Can He₂H⁴⁺ as a bent triatomic hold together at any size?

Nuclei 1–3, of charges 2, 2, 1, are fixed in the xy plane with R₁₂ = a, R₂₃ = a and an angle of 45° at 2, which the x axis bisects. An electron in ℝ³, at distances r₁, r₂, r₃ from them, has H = −½Δ − 2/r₁ − 2/r₂ − 1/r₃ in atomic units. Does its ground energy E(a), plus the nuclear repulsion, ever fall below He⁺'s −2? If the charges are multiplied by t, below which t* does some size fall under the scaled atom's −2t²?

Bounds are rounded outwards (lower ones down, upper ones up), with coefficients of −1/a² rounded up and sizes after "up to" rounded down. The gap comes from the printed bounds.

The point group is Cs, and no two sites are equivalent. The repulsion is u/a with u = 2/0.765 + 6/1, which with exact distances is between 8.61 and 8.62. So He₂H⁴⁺ can be bound only where B = a(−2 − E) exceeds u.

Large a. For any vector field F, ‖∇ψ + Fψ‖² ≥ 0 shows that E is above the least value of W = potential + ½div F − ½F². Take F radial, of size Z(1 − r²/(0.38a)²), within 0.38a of each nucleus Z, and zero elsewhere. There the other charges Z′, at distances xa, attract by at most Φ/a + Gr/a², with Φ = Σ Z′/x and G = Σ Z′/(x(x − 0.38)). So W ≥ −Z²/2 − Φ/a − Gr/a² + (Z²r²/2 − 2Zr)/(0.38a)². Minimizing over r leaves −Z²/2 − Φ/a − (2 + 0.1444G/Z)²/(0.2888a²). Outside, W is harmonic, and it jumps up on leaving a sphere, so it is no lower. With exact distances and Φ and G rounded up, E is above the least of these:
site 1: Φ = 1/0.765 + 2/1 ≈ 3.31 and G = 1/(0.765×0.385) + 2/(1×0.62) ≈ 6.62, giving −2 − 3.31/a − 21.3/a²;
site 2: Φ = 3/1 ≈ 3 and G = 3/(1×0.62) ≈ 4.84, giving −2 − 3/a − 19.2/a²;
site 3: Φ = 2/0.765 + 2/1 ≈ 4.62 and G = 2/(0.765×0.385) + 2/(1×0.62) ≈ 10.01, giving −0.5 − 4.62/a − 41.2/a².

Small a. E rises with a (Lieb–Simon) from the united atom's −12.5, so B ≤ u up to a = 8.61/10.5 ≥ 0.82. Birman–Schwinger floors carry that on. They keep 3 shells of Sturmians a site, and overstate the attraction by giving all later shells the next one's strength, 1/4:
E(0.82) ≥ −6.39 covers a ≤ 8.61/4.39, so up to 1.9.
E(1.9) ≥ −4.2 covers a ≤ 8.61/2.2, so up to 3.9.
E(3.9) ≥ −3.79 covers a ≤ 8.61/1.79, so up to 4.8.
From 4.8 on, the large-a formula gives B ≤ 7.8 ≤ 8.61. So no size of this He₂H⁴⁺ is bound. With 1 and 2 shells the steps only get to 2 and 3.4. It takes 3 steps with 3 shells (40 ms) and 2 steps with 4 shells (40 ms).

Charges times t, at size a/t, have t² times the energy and t³ times the repulsion, so t* = sup B/u. (Below it the cluster beats one atom and bare nuclei, though it may still break up in other ways.) The floors below use 12 shells, or where starred Neumann bracketing with a sphere around each nucleus. Between rows E rises, and a²E lies above its chord, being a minimum of functions linear in a. That gives a ceiling on B throughout the stretch from the row before. The last column, from Gaussians, is uncertified.
a | E ≥ | B ≤ | B ≤, throughout | B ≈
0.3 | −9.599 | 2.28 | 2.88 | 2.28
0.6 | −7.373 | 3.23 | 3.23 | 3.22
0.9 | −6.024 | 3.63 | 3.63 | 3.62
1.2 | −5.138 | 3.77 | 3.77 | 3.76
1.5 | −4.519 | 3.78 | 3.81 | 3.77
1.8 | −4.071 | 3.73 | 3.79 | 3.72
2.4 | −3.489 | 3.58 | 3.75 | 3.54
3 | −3.158 | 3.48 | 3.60 | 3.41
3.6 | −2.961 | 3.46 | 3.53 | 3.35
4.8 | −2.745 | 3.58 | 3.70 | 3.32
6 | −2.630 | 3.78 | 3.84 | 3.31
7.2 | −2.565 | 4.07 | 4.09 | 3.31
9 | −2.515 | 4.64 | 4.67 | 3.31
12 | −2.389* | 4.67 | 5.09 | 3.31
Beyond 12, the large-a formula gives B ≤ 5.09. At a = 1.5 a Sturmian trial function has E ≤ −4.507, so B reaches 3.76. The ceiling 5.09 comes from 9 ≤ a ≤ 12, where B is really about 3.31, so most of the slack there is in the floors. So 3.76/8.62 ≤ t* ≤ 5.09/8.61, or t* is in [0.436, 0.592], a gap of 36% of the lower end.